Conditions for an energy difference from 2-RDM bounds: one S=S bond and one lone pair of disulfur monoxide with its O–S2 bond stretched to 3.05 Å

Disulfur monoxide (OS₂, SMILES O=S=S, with its heavy atoms numbered from the left), with its O–S2 bond stretched from 1.45 to 3.05 Å. Bond lengths in Å: S2–S3 1.91. We keep 6 electrons in 5 atom-centred combinations of RHF/cc-pVDZ orbitals, and freeze the other 34. They are 1 = sp(S2→S3), 2 = sp(S3→S2), 3 = p(S2), 4 = p(S3), 5 = p(O).

H = Σ h_pq E_pq + ½ Σ (pq|rs)(E_pq E_rs − δ_qr E_ps), where E_pq = a_p†a_q + b_p†b_q, and a and b annihilate up and down electrons. Our bounds are for this finite model, defined by these rounded integrals, with h_pq = h_qp, (pq|rs) = (qp|rs) = (rs|pq) and all others zero. All energies are in millihartree.
h11 = −2115, h22 = −2046, h33 = −1854, h44 = −1763, h55 = −1938, h12 = −456, h34 = −111, h35 = −1
(11|11) = 591, (11|22) = 392, (11|33) = 463, (11|44) = 301, (11|55) = 163, (22|22) = 591, (22|33) = 301, (22|44) = 463, (22|55) = 132, (33|33) = 481, (33|44) = 257, (33|55) = 166, (44|44) = 481, (44|55) = 124, (55|55) = 801
(12|12) = 23, (13|13) = 45, (14|14) = 3, (23|23) = 4, (24|24) = 45, (34|34) = 5
(11|12) = 47, (11|34) = 11, (11|35) = −1, (22|12) = 47, (22|34) = 11, (33|12) = 18, (33|34) = 2, (33|35) = −1, (44|12) = 18, (44|34) = 2, (55|35) = −3, (55|45) = 1
(12|34) = 7, (13|14) = 8, (13|23) = 4, (13|24) = 14, (14|23) = 3, (14|24) = 4, (23|24) = 8

Let Δ be the energy of the lowest doublet with 5 electrons less that of the lowest singlet with 6, which is an ionization energy within these orbitals. The difference of two lower bounds only estimates Δ. A rigorous window takes each lower bound against the other state's upper bound, so its width is the sum of the two gaps. Which conditions narrow it? The variational 2-RDM (two-electron reduced density matrix) lower bound, or bootstrap, is a semidefinite program. Its unknowns are the one- and two-body moments (expectation values), and it minimizes ⟨H⟩ under conditions that the true state meets. The moments that it finds, the minimizer, need not be those of any state. They can be taken real, and averaged over spin rotations and the changes of orbitals' signs that leave H unchanged. For an open shell, averaging over rotations makes the program smaller but the bound weaker. We start with the sum rules ⟨N⟩ = 6, ⟨E_pq N⟩ = 6⟨E_pq⟩ and ⟨S²⟩ = 0 for the singlet, or ⟨N⟩ = 5, ⟨E_pq N⟩ = 5⟨E_pq⟩ and ⟨S²⟩ = ¾ for the doublet, and with ⟨O†O⟩ ≥ 0 for every O that removes two electrons (the P condition), adds two (Q) or moves one (G). At each step we try further conditions, going on to larger ones, up to a limit, if none gains much. We shortlist them by their results, and from that list keep for both states the cheapest that narrows the window at least half as much as the best. Where a cost differs between the states we give the larger.

For orbital 1, say, α1 = a1†a1, β1 = b1†b1, α1′ = 1 − α1, n1 = E11, m1 = 2 − n1, q1 = n1 − 1, S1 is its spin, and s1 projects on single occupation. Numbers are computed in floating point unless they are called proved. Proved bounds are rounded outwards. Unproved energies and gains can be off by 1 in their last digit, as we round them so that they add up. Working uses the printed numbers, an expectation value given without working uses the unrounded moments, and a 0 may be a small number rounded.

The upper bounds come from trial states. Their main configurations are given as the number of electrons in each orbital, with their weights rounded down.
With 6 electrons, the lowest singlet eigenvector is at −8297.971, with 11112 41.5%, 20112 16.0%, 02112 15.5%, 11202 7.3%, 11022 6.7%, 02202 4.8%.
With 5 electrons, the lowest doublet eigenvector is at −7804.274, with 11102 28.3%, 11012 26.6%, 02102 14.4%, 20012 13.9%, 20102 8.4%, 02012 7.6%.
They put Δ at 493.697.

Step 1. P, Q and G leave gaps of 1.375 and 2.101. So the difference of the two lower bounds has an error of −0.726, and the window on Δ has width 3.476.

We look at the singlet. We show a few of the moments, rounded, in units of 10⁻⁴. We mostly pick ones that differ a lot from the trial state's, or that a test below depends on.
moment | meaning | trial state | minimizer
s1 | sp(S2→S3) singly occupied | 5570 | 5651
s2 | sp(S3→S2) singly occupied | 5570 | 5651
s3 | p(S2) singly occupied | 7319 | 7421
s4 | p(S3) singly occupied | 7320 | 7422
S3·S4 | spin correlation of p(S2) and p(S3) | −5468 | −5551
E21² | a pair from sp(S2→S3) to sp(S3→S2) | 4260 | 4183
E41E32 | electrons from sp(S2→S3) to p(S3) and from sp(S3→S2) to p(S2) | 179 | 97
Against the trial state, the minimizer changes the terms of H that move no electrons by −3.53. Among the others, it saves most on moving two electrons from sp(S2→S3) and sp(S3→S2) to p(S2) and p(S3) (−0.24), then a pair from sp(S2→S3) to sp(S3→S2) (−0.18), then two electrons from sp(S2→S3) and p(S2) to sp(S3→S2) and p(S3) (−0.13).

To find the numbered tests, we scan thousands of simple inequalities at the minimizer, and pick a few that it breaks, favouring short ones with a large estimated gain.

(1) X = q1 + q2, the electrons in sp(S2→S3) and sp(S3→S2) less 2, takes integer values, so X² ≥ X.
⟨X⟩ = ⟨q1 + q2⟩ = 41 + (−34) = 7
⟨X²⟩ = ⟨2 − s1 − s2 + 2 q1q2⟩ = 20000 − 5651 − 5651 + 2(−4349) = 0
⟨½X(X − 1)⟩ = ½(0) − ½(7) = −3.5, which is impossible. The trial state gives 4.8.

We look at the doublet.
moment | meaning | trial state | minimizer
m5 | holes in p(O) | 45 | 251
S1·S2 | spin correlation of sp(S2→S3) and sp(S3→S2) | −4141 | −4158
S1·S3 | spin correlation of sp(S2→S3) and p(S2) | 74 | 148
S3·S4 | spin correlation of p(S2) and p(S3) | −13 | −138
E43 | an electron from p(S2) to p(S3) | 4911 | 4969
Against the trial state, the minimizer changes the terms of H that move no electrons by −2.53. Among the others, it saves most on moving an electron from p(S2) to p(S3) (−1.16), then a pair from sp(S2→S3) to p(S2) (−0.50), then a pair from sp(S3→S2) to p(S3) (−0.46).

Erdahl's T2 condition is ⟨O†O + OO†⟩ ≥ 0 for any sum O of products of a creator followed by two annihilators. The three-body terms cancel.
(2) This tests the amplitude for moving an electron from sp(S2→S3) to sp(S3→S2) with the T2 operators u = b1†a1a2 and v = b2†a1a2, writing (u,v) for ⟨u†v + vu†⟩.
(u,u) = ⟨α1β1′α2 + α1′β1α2′⟩ = ⟨β1 − α1β1 + α1α2 − β1α2⟩ = 5015 − 2243 + 1 − 2773 = 0
(v,v) = ⟨α1α2β2′ + α1′α2′β2⟩ = ⟨β2 + α1α2 − α1β2 − α2β2⟩ = 4986 + 1 − 2773 − 2213 = 1
(u,v) = ⟨b2†b1 − b2†b1α1 − b2†b1α2⟩ = 4906 − 2463 − 2449 = −6
For O = u + v, (O,O) = 0 + 1 + 2(−6) = −11, which is impossible. The trial state gives 6.9.

(3) X = α1 + α2 + β3 − β1 − β2 takes integer values, so X(X − 1) ≥ 0.
⟨½X(X − 1)⟩ = ⟨β1 + β2 − α1β1 + α1α2 − β1α2 − α1β2 + β1β2 + α1β3 − β1β3 − α2β2 + α2β3 − β2β3⟩ = 5015 + 4986 − 2243 + 1 − 2773 − 2773 + 1 + 1103 − 1201 − 2213 + 1531 − 1442 = −8, which is impossible. The trial state gives 8.6.

T1 is like T2, but for products of three annihilators. Braces limit O to some orbitals. Three sets in braces give the orbitals for each of O's three factors. Doublet or quartet limits O to that spin. We can ask that a few orbitals have a positive reduced density matrix, with only the electron numbers and spins that the other orbitals can complete. Its higher moments are new unknowns, shared with any other condition on those orbitals.
A condition's cost is its number of Lagrange multipliers: one for an equation or inequality, and r(r + 1)/2 for each spin block with r rows, which makes 1000 for P, Q and G. Its gain is the rise in the bound when we add it and solve again.
To search for good orbitals for a type of condition, we estimate the gains of many choices for one state, solve with up to three of the most promising, and list the best for that state. Other candidates may just take the orbitals of a numbered test. In all we solve with 17 conditions, and list 11.
condition | cost | singlet's gain | doublet's gain | error | width
(1) for every choice of orbitals | 10 | 0.043 | 0.000 | −0.769 | 3.433
(2) for every choice of orbitals | 10 | 0.000 | 0.070 | −0.656 | 3.406
density matrix of {1,2} | 15 | 0.043 | 0.081 | −0.688 | 3.352
(3) for every choice of orbitals | 30 | 0.000 | 0.043 | −0.683 | 3.433
T2 on {1,2} | 39 | 0.000 | 0.070 | −0.656 | 3.406
quartet T2 on {1,3,4}†{1,3}{2,3} | 45 | 0.537 | 0.276 | −0.987 | 2.663
quartet T1 | 55 | 0.000 | 0.079 | −0.647 | 3.397
T2 on {3,4,5}†{1,2}{1,2} | 84 | 0.149 | 0.700 | −0.175 | 2.627
density matrix of {1,2,4} | 103 | 0.669 | 0.807 | −0.588 | 2.000
density matrix of {1,2,3} | 103 | 0.652 | 0.681 | −0.697 | 2.143
T2 on {3,4}†{1,2}{1,3} | 126 | 0.406 | 0.222 | −0.910 | 2.848
We keep quartet T2 on {1,3,4}†{1,3}{2,3}, and the gaps become 0.838 and 1.825. The window is narrower, but the two errors cancel less well than before.

Step 2. The doublet has the larger gap.
moment | meaning | trial state | minimizer
m5 | holes in p(O) | 45 | 236
S1·S2 | spin correlation of sp(S2→S3) and sp(S3→S2) | −4141 | −4158
S3·S4 | spin correlation of p(S2) and p(S3) | −13 | −131
E43 | an electron from p(S2) to p(S3) | 4911 | 4974
E21m1 | an electron from sp(S2→S3) to sp(S3→S2), times holes in sp(S2→S3) | 4906 | 4884

The negative eigenvalues of the whole T1 matrix, over spin orbitals, add up to −544 in those units, with most weight on products of the orbitals 124 (11%), 345 (9%), 123 (9%) and 233 (7%). Those of T2 add up to −2216, led by 2†12 (4%), 1†12 (4%), 4†24 (3%) and 3†14 (3%).

(4) This tests the amplitude for moving an electron from sp(S2→S3) to sp(S3→S2) with the T2 operators u = b2†a1a2, v = b1†a1a2 and w = b4†a1a4.
(u,u) = ⟨α1α2β2′ + α1′α2′β2⟩ = ⟨β2 + α1α2 − α1β2 − α2β2⟩ = 4986 + 4 − 2776 − 2212 = 2
(v,v) = ⟨α1β1′α2 + α1′β1α2′⟩ = ⟨β1 − α1β1 + α1α2 − β1α2⟩ = 5018 − 2242 + 4 − 2776 = 4
(w,w) = ⟨α1α4β4′ + α1′α4′β4⟩ = ⟨β4 + α1α4 − α1β4 − α4β4⟩ = 2485 + 1373 − 1461 − 10 = 2387
(u,v) = ⟨b2†b1 − b2†b1α1 − b2†b1α2⟩ = 4906 − 2464 − 2447 = −5
(u,w) = ⟨−a2†b4†b2a4⟩ = 96
(v,w) = ⟨−a2†b4†b1a4⟩ = 7
For O = 20u + 13v − w, (O,O) = 400(2) + 169(4) + 2387 + 520(−5) − 40(96) − 26(7) = −2759, which is impossible. The trial state gives 2307. Mixing in 2759/5066 ≈ 54% of the trial state would repair it, so alone it can close at most that much of the gap.

(5) X = α3 + β3 + β4 − α5′ − β5′ takes integer values, so X(X − 1) ≥ 0.
⟨½X(X − 1)⟩ = ⟨α5′ + β5′ + α3β3 + α3β4 + β3β4 − α3α5′ − β3α5′ − α3β5′ − β3β5′ − β4α5′ − β4β5′ + α5′β5′⟩ = −4, which is impossible. The trial state gives 1.7. So alone it can close at most 4/5.7 ≈ 70% of the gap.

T2′ extends T2 by letting each of its two squares add its own single annihilators, on any of the same orbitals, to O.
We solve with 23 conditions, and list 11.
condition | cost | singlet's gain | doublet's gain | error | width
(5) alone | 1 | 0.000 | 0.050 | −0.937 | 2.613
(4) alone | 1 | 0.000 | 0.045 | −0.942 | 2.618
density matrix of {1,2} | 15 | 0.000 | 0.050 | −0.937 | 2.613
T1 on {1,2,4} | 37 | 0.021 | 0.293 | −0.715 | 2.349
T2 on {1,2}†{3,4}{3,4} | 39 | 0.046 | 0.346 | −0.687 | 2.271
T2 on {1,2,4}†{1}{2,4} | 99 | 0.000 | 0.098 | −0.889 | 2.565
density matrix of {2,3,4} | 103 | 0.549 | 0.754 | −0.782 | 1.360
density matrix of {3,4,5} | 103 | 0.000 | 0.107 | −0.880 | 2.556
T2′ on {1,2}†{3,4}{3,4} | 139 | 0.048 | 0.414 | −0.621 | 2.201
T1 on {1,2,3,4} | 220 | 0.466 | 1.104 | −0.349 | 1.093
T2 on {1,2,3,4,5}†{2}{1,4} | 265 | 0.116 | 0.286 | −0.817 | 2.261
We keep the density matrix of {2,3,4}, and the gaps become 0.289 and 1.071.

Step 3. The doublet has the larger gap.
moment | meaning | trial state | minimizer
S1·S3 | spin correlation of sp(S2→S3) and p(S2) | 74 | 117
S1·S4 | spin correlation of sp(S2→S3) and p(S3) | −73 | −127
S2·S4 | spin correlation of sp(S3→S2) and p(S3) | 70 | 137
E42² | a pair from sp(S3→S2) to p(S3) | −59 | −161
E23E42 | electrons from p(S2) to sp(S3→S2) and from sp(S3→S2) to p(S3) | −2444 | −2513

(6) This tests the amplitude for moving an electron from p(S2) to p(S3) with the T2 operators u = a3†a1a2, v = a4†a1a2 and w = b4†a1b2.
(u,u) = ⟨α1α2α3′ + α1′α2′α3⟩ = ⟨α3 + α1α2 − α1α3 − α2α3⟩ = 2609 + 4 − 1187 − 1434 = −8, which is already impossible
(v,v) = ⟨α1α2α4′ + α1′α2′α4⟩ = ⟨α4 + α1α2 − α1α4 − α2α4⟩ = 2447 + 4 − 1343 − 1104 = 4
(w,w) = ⟨α1β2β4′ + α1′β2′β4⟩ = ⟨β4 + α1β2 − α1β4 − β2β4⟩ = 2447 + 2783 − 1428 − 1104 = 2698
(u,v) = ⟨a4†a3 − a4†a3α1 − a4†a3α2⟩ = 2457 − 1234 − 1233 = −10
(u,w) = ⟨a2†b4†b2a3⟩ = −24
(v,w) = ⟨a2†b4†b2a4⟩ = −91
For O = 20u + 13v + w, (O,O) = 400(−8) + 169(4) + 2698 + 520(−10) + 40(−24) + 26(−91) = −8352, which is impossible. The trial state gives 2826. So alone it can close at most 8352/11178 ≈ 75% of the gap.

(7) X = α1 + α2 + β3 − 1 takes integer values, so X(X − 1) ≥ 0.
⟨½X(X − 1)⟩ = ⟨1 − α1 − α2 − β3 + α1α2 + α1β3 + α2β3⟩ = 10000 − 5013 − 4991 − 2609 + 4 + 1110 + 1491 = −8, which is impossible. The trial state gives 2.9. So alone it can close at most 8/10.9 ≈ 73% of the gap.

We solve with 12 conditions, and list 8.
condition | cost | singlet's gain | doublet's gain | error | width
(7) alone | 1 | 0.000 | 0.126 | −0.656 | 1.234
(6) alone | 1 | 0.000 | 0.112 | −0.670 | 1.248
(7) for every choice of orbitals | 30 | 0.000 | 0.146 | −0.636 | 1.214
T1 on {1,2,4} | 37 | 0.000 | 0.335 | −0.447 | 1.025
quartet T1 | 55 | 0.000 | 0.147 | −0.635 | 1.213
T2′ on {1,2} | 81 | 0.000 | 0.059 | −0.723 | 1.301
T2 on {3,4,5}†{1,2}{1,2} | 84 | 0.000 | 0.445 | −0.337 | 0.915
(6) for every choice of orbitals | 120 | 0.000 | 0.114 | −0.668 | 1.246
We keep T1 on {1,2,4}, and the gaps become 0.289 and 0.736.

Step 4. The doublet has the larger gap.
moment | meaning | trial state | minimizer
m5 | holes in p(O) | 45 | 120
S1·S3 | spin correlation of sp(S2→S3) and p(S2) | 74 | 128
S3·S4 | spin correlation of p(S2) and p(S3) | −13 | −53
S3·S5 | spin correlation of p(S2) and p(O) | −19 | −48
E43 | an electron from p(S2) to p(S3) | 4911 | 4922

(8) X = α3 + α4 − α5′ takes integer values, so X(X − 1) ≥ 0.
⟨½X(X − 1)⟩ = ⟨α5′ + α3α4 − α3α5′ − α4α5′⟩ = −5, which is impossible. The trial state gives 0.6.

(9) This tests the amplitude for moving an electron from p(S2) to p(S3) with the T2 operators u = a3†a1a2, v = a4†a1a2 and w = b3†b1a2.
(u,u) = ⟨α1α2α3′ + α1′α2′α3⟩ = ⟨α3 + α1α2 − α1α3 − α2α3⟩ = 2618 + 4 − 1196 − 1427 = −1, which is already impossible
(v,v) = ⟨α1α2α4′ + α1′α2′α4⟩ = ⟨α4 + α1α2 − α1α4 − α2α4⟩ = 2442 + 4 − 1348 − 1091 = 7
(w,w) = ⟨β1α2β3′ + β1′α2′β3⟩ = ⟨β3 + β1α2 − β1β3 − α2β3⟩ = 2618 + 2778 − 1196 − 1498 = 2702
(u,v) = ⟨a4†a3 − a4†a3α1 − a4†a3α2⟩ = 2461 − 1245 − 1224 = −8
(u,w) = ⟨a1†b3†b1a3⟩ = −85
(v,w) = ⟨a4†b1†b3a1⟩ = −12
For O = 20u + 11v + w, (O,O) = 400(−1) + 121(7) + 2702 + 440(−8) + 40(−85) + 22(−12) = −4035, which is impossible. The trial state gives 2034.

We solve with 16 conditions, and list 9.
condition | cost | singlet's gain | doublet's gain | error | width
(8) alone | 1 | 0.000 | 0.011 | −0.436 | 1.014
(9) with any coefficients | 6 | 0.000 | 0.039 | −0.408 | 0.986
quartet T1 | 55 | 0.000 | 0.068 | −0.379 | 0.957
T2′ on {1,2} | 81 | 0.000 | 0.000 | −0.447 | 1.025
T2 on {3,4,5}†{1,2}{1,2} | 84 | 0.000 | 0.218 | −0.229 | 0.807
density matrix of {3,4,5} | 103 | 0.049 | 0.093 | −0.403 | 0.883
density matrix of {1,2,3} | 103 | 0.189 | 0.268 | −0.368 | 0.568
(9) for every choice of orbitals | 120 | 0.000 | 0.032 | −0.415 | 0.993
T2 on {2,3,4}†{1,2}{1,3} | 276 | 0.033 | 0.078 | −0.402 | 0.914
We keep the density matrix of {1,2,3}, and the gaps become 0.100 and 0.468.

Step 5. The doublet has the larger gap.
moment | meaning | trial state | minimizer
m5 | holes in p(O) | 45 | 107
S1·S4 | spin correlation of sp(S2→S3) and p(S3) | −73 | −109
S3·S4 | spin correlation of p(S2) and p(S3) | −13 | −47
E35 | an electron from p(O) to p(S2) | 740 | 934
E43 | an electron from p(S2) to p(S3) | 4911 | 4923

We solve with 16 conditions, and list 7.
condition | cost | singlet's gain | doublet's gain | error | width
density matrix of {1,4} | 15 | 0.000 | 0.000 | −0.368 | 0.568
T2′ on {1,2} | 81 | 0.000 | 0.000 | −0.368 | 0.568
T2 on {1,2}†{1,2}{3,4} | 172 | 0.027 | 0.083 | −0.312 | 0.458
quartet T2 on {1,2}†{1,3,4,5}{2,3,4,5} | 210 | 0.032 | 0.124 | −0.276 | 0.412
T1 on {1,2,3,4} | 220 | 0.064 | 0.201 | −0.231 | 0.303
quartet T2 on {1,2,5}†{1,3,4,5}{2,3,4,5} | 465 | 0.034 | 0.136 | −0.266 | 0.398
density matrix of {1,2,3,4} | 750 | 0.100 | 0.463 | −0.005 | 0.005
We keep the density matrix of {1,2,3,4}, and the gaps become 0.000 and 0.005.

For comparison, P, Q and G would leave 0.320 and 0.381 with all of T1 at a cost of 875, or 0.003 and 0.025 with all of T2′ at a cost of 10455.

For the member of the multiplet with Sz = S, which S₊ annihilates, instead of the average over rotations, P, Q and G alone would cost 2795 and leave an energy gap of 0.445 for the doublet.

For the conditions that we kept, the Lagrange multipliers write H as a constant plus terms with nonnegative expectation values (a sum-of-squares certificate, too long to print). Rounding them and the trial states, checking in exact arithmetic and rounding the result outwards proves −8297.971 ≤ E(singlet) ≤ −8297.970 and −7804.279 ≤ E(doublet) ≤ −7804.274.
So 493.691 ≤ Δ ≤ 493.697.